Partition function of an Ising antiferromagnet on a bipyramid over a 5-gon

Spins σ = ±1 on sites a to g have H = −ΣJσσ′ over 15 bonds.
J = −1: ab, ac, ad, ae, af, bc, bf, bg, cd, cg, de, dg, ef, eg, fg
Bound ln Z at kT = 2.

Bounds are rounded outwards (lower ones down, upper ones up), and the gaps between them come from the printed numbers.

As a trial state, keep only the tree ad, af, bc, cg, eg, fg. Correlations multiply along it, with t = tanh(1/2) = 0.4621, so the other bonds' J⟨σσ⟩ are: ab via fgc, −t⁴; ac via fg, t³; ae via fg, t³; bf via cg, t³; bg via c, −t²; cd via gfa, −t⁴; de via afg, −t⁴; dg via af, t³; ef via g, −t². Gibbs–Bogoliubov adds (−2t² + 4t³ − 3t⁴)/T to 7 ln 2 + 6 ln cosh(1/2), so ln Z ≥ 5.488. Retuning the tree's correlations gives 5.531, with eg moving most, to −0.29.

If a random tree contains each bond with probability ρ, then H is the mean of tree models with couplings J/ρ, and convexity bounds ln Z from above. With the three trees
ac, ae, bc, de, dg, fg
ab, ad, af, cd, ef, fg
ab, bf, bg, cg, de, eg
equally likely, ln Z ≤ 7 ln 2 + 2 ln cosh(3/4) + 4 ln cosh(3/2) ≤ 8.791. Over all 1,805 spanning trees, ρ is the effective resistance: 37/95 on ab, ac, ad, ae, af, bg, cg, dg, eg, fg; 8/19 on bc, bf, cd, de, ef. That gives 8.669.

Any n sites can hold Σρ ≤ n − 1, and within that limit the best ρ evens out |J|/ρ. The densest part is the whole graph, with Σ|J| = 15 for six tree bonds. So ln Z ≤ 7 ln 2 + 6 ln cosh(5/4) ≤ 8.667, whatever the signs.

Splitting Z by the relative signs of some spins merges them into one, which feels the sum of their fields. Each line bounds one branch's ln Z with its own best ρ, after any constant ΣJσσ′/T among the merged spins.
a = b: field −2c − d − e − 2f − g; −1/2 + 6 ln 2 + 5 ln cosh(7/5) ≤ 7.4884
a = −b: field −d − e + g; 1/2 + 6 ln 2 + 5 ln cosh(1) ≤ 6.8278
a = b = c: field −2d − e − 2f − 2g; −3/2 + 5 ln 2 + 4 ln cosh(3/2) ≤ 5.388
a = b = −c: field −e − 2f; 1/2 + 5 ln 2 + 4 ln cosh(1) ≤ 5.701
a = −b = c: field −2d − e; 1/2 + 5 ln 2 + 4 ln cosh(1) ≤ 5.701
a = −b = −c: field −e + 2g; 1/2 + 5 ln 2 + 4 ln cosh(1) ≤ 5.701
a = b = c = d: field −2e − 2f − 3g; −5/2 + 4 ln 2 + 3 ln cosh(5/3) ≤ 3.2984
a = b = c = −d: field −2f − g; −1/2 + 4 ln 2 + 3 ln cosh(1) ≤ 3.5740
a = b = −c = d: field −2e − 2f − g; 1/2 + 4 ln 2 + 3 ln cosh(4/3) ≤ 5.3947
a = b = −c = −d: field −2f + g; 1/2 + 4 ln 2 + 3 ln cosh(1) ≤ 4.5740
a = −b = c = d: field −2e − g; −1/2 + 4 ln 2 + 3 ln cosh(1) ≤ 3.5740
a = −b = c = −d: field g; 3/2 + 4 ln 2 + 2 ln cosh(3/4) + ln cosh(1/2) ≤ 4.9093
a = −b = −c = d: field −2e + g; 1/2 + 4 ln 2 + 3 ln cosh(1) ≤ 4.5740
a = −b = −c = −d: field 3g; 1/2 + 4 ln 2 + ln cosh(3/2) + 2 ln cosh(3/4) ≤ 4.6446
The table sums Z over the branches, giving each its own retuned tree for the lower bound. The spins are picked greedily for the upper bound, in an untimed search. Gaps are relative to ln Z − 7 ln 2, which by enumeration is 1.183.
spins merged | ln Z ≥ | ln Z ≤ | gap | time
ab | 5.786 | 7.905 | 179% | 0.07 s
abc | 5.890 | 7.018 | 95% | 0.1 s
abcd | 5.948 | 6.623 | 57% | 0.1 s

Of ten rings of 3 bonds, all are frustrated; of 20 rings of 4 bonds, none is frustrated. Enumeration gives the levels −5 (×22), −3 (×20), −1 (×20), 1 (×40), … and ln Z = 6.035. Bethe's choice ρ = 1 gives 6.654, which the bounds already show to be too high. At other temperatures, without branching, ln Z is bounded as follows.
T | tree ≥ | exact | reweighted ≤
8 | 4.89 | 4.95 | 5.15
4 | 5.02 | 5.21 | 5.96
1 | 7.39 | 8.23 | 15.74
1/2 | 12.11 | 13.11 | 30.70